Bosons with attraction between neighbours on the body-centred cubic lattice at filling 1

Each site of the infinite body-centred cubic lattice holds any number of bosons, n = b†b. A site has 8 neighbours.
H = −Σ_⟨ij⟩ K_ij − Σ_⟨ij⟩ n_i n_j + Σ u_i, with K_ij = b_i†b_j + h.c. and u = 15n(n − 1).
Bound e, the lowest energy per site at mean density ⟨n⟩ = 1.

Bounds and percentage ranges are rounded outwards (lower ends down, upper ends up). Gaps and other percentages come from the printed numbers.

Anderson's bound writes H as a sum of overlapping cluster Hamiltonians h, each at least its lowest level. Single bonds need no chemical potential here. Each h conserves N = Σ n, so small N can be diagonalized (levels at or near the minimum are rounded down, to certified floors). For the tail of large N, h is bounded by a sum of one-site floors, since ±K_ij ≤ n_i + n_j, and 2n_i n_j ≤ n_i² + n_j².
A bond has h = −K₁₂ − n₁n₂ + (1/8)(u₁ + u₂). On |1, 1⟩, |2, 0⟩ (symmetrized) it is [−1, −2; −2, 15/4]. For N = 0…3 the lowest levels are 0, −1, −1.73, −0.505. For whole n the floor is 1.375n² − 2.875n ≥ 2n − 4.25 on each end, so h ≥ 2N − 8.5, which is at least −0.5 from N = 4 on. So e ≥ 4 × (−1.73) ≥ −6.920.

For the star of bonds around a site, let h be 0.59u − 2.58n at the centre, plus the mean of 0.41u + 1.25n − 4K − 4n n_centre over its 8 neighbours. For N = 0…12 the lowest levels are 0, −3.18, −4.052, −4.754, −5.341, −5.83, −6.223, −6.515, −6.6854, −6.6855, −6.349, −5.806, −5.104, and none is below −4.264 from there to N = 19. For whole n the floor is 6.85n² − 15.43n ≥ 1.5n − 10.08 on the centre and 0.51875n² − 1.1125n ≥ 1.5n − 3.16875 on each of 8 tips, so h ≥ 1.5N − 35.43, which is at least −5.43 from N = 20 on. The stars add up to H with u replaced by u − 1.33n, so e ≥ 1.33 − 6.6855 ≥ −5.356.

Trial states bound e from above. The best Gutzwiller product of one-site states that was found has probabilities P(0), P(1), … ≈ 0.103, 0.796, 0.099, 0.002, <0.001, … with |⟨b⟩| = 0.71. From its unrounded amplitudes, on-site energy 3.145, neighbours' interaction −4 and hopping −4.003 give e ≤ −4.858. Products of clusters of 2 sites, holding 1/8 of the bonds, give −4.873. Those of 4 sites, holding 1/4 of the bonds, give −4.888.

In the table, a cluster's bonds first have equal weights within a class, each with its share of its ends. Then each u, n, K_ij and n_i n_j gets its own weight. The chemical potential is optimized for every entry. Sectors up to the listed N are certified one by one, on symmetric states, which hold the lowest level by Perron–Frobenius. Gaps from the reweighted bounds to −4.888 are relative to T = 3.98, the size of the hopping energy in the cluster product.
clusters | sites | N ≤ | states in the largest sector | e ≥ (equal) | e ≥ (reweighted) | gap | seconds
bonds | 2 | 24 | 13 | −6.920 | −6.920 | 51% | 0.06
4-rings | 4, 4 | 8 | 29 | −6.065 | −6.065 | 30% | 0.09
stars | 9 | 21 | 2624 | −5.392 | −5.356 | 12% | 1

Once averaged over the lattice's symmetries, a state has the same ⟨n⟩, ⟨u⟩ and ⟨K⟩ throughout each class, and reweighting exploits that. The optimum of the equally weighted stars has these uncertified averages:
part | averages | its best share of the class's u or K
α: 1 site of degree 8 | ⟨n⟩ = 1.00, ⟨u⟩ = 2.68 | 0.59
β: 8 sites of degree 1 | ⟨n⟩ = 1.00, ⟨u⟩ = 1.94 | 0.41
8 bonds α–β | ⟨K⟩ = 0.95 | 1.00
After reweighting, ⟨u⟩ = 2.45 on sites and ⟨K⟩ = 0.97 on bonds. Leaving the weights of n or of u unoptimized gives −5.363 or −5.392. With all weights free, also making equivalent sites agree on every P(n) up to n = 4 adds nothing visible. At the reweighted optimum (−5.356) the 9-site cluster has N = 9, and P(n) ≈ 0.081, 0.840, 0.078, 0.001, <0.001, … on a site of degree 8, against 0.101, 0.800, 0.097, 0.002, <0.001, … in the cluster product. Thus −5.356 ≤ e ≤ −4.888, and the Gutzwiller bound is too high by 0.75% to 13% of T.

With the hopping scaled by s, using reweighted stars:
s | e ≥ | Gutzwiller e ≤ | its largest |⟨b⟩|
1/4 | −4.040 | −4.000 | 0
1/2 | −4.198 | −4.000 | 0
3/4 | −4.588 | −4.100 | 0.47
5/4 | −6.492 | −6.012 | 0.80
3/2 | −7.865 | −7.381 | 0.85
2 | −10.989 | −10.473 | 0.90
As e is concave in s, the true hopping energy at s = 1 is at least (−7.865 + 4.888)/0.5 = −5.954 and at most (−4.888 + 4.198)/0.5 = −1.38.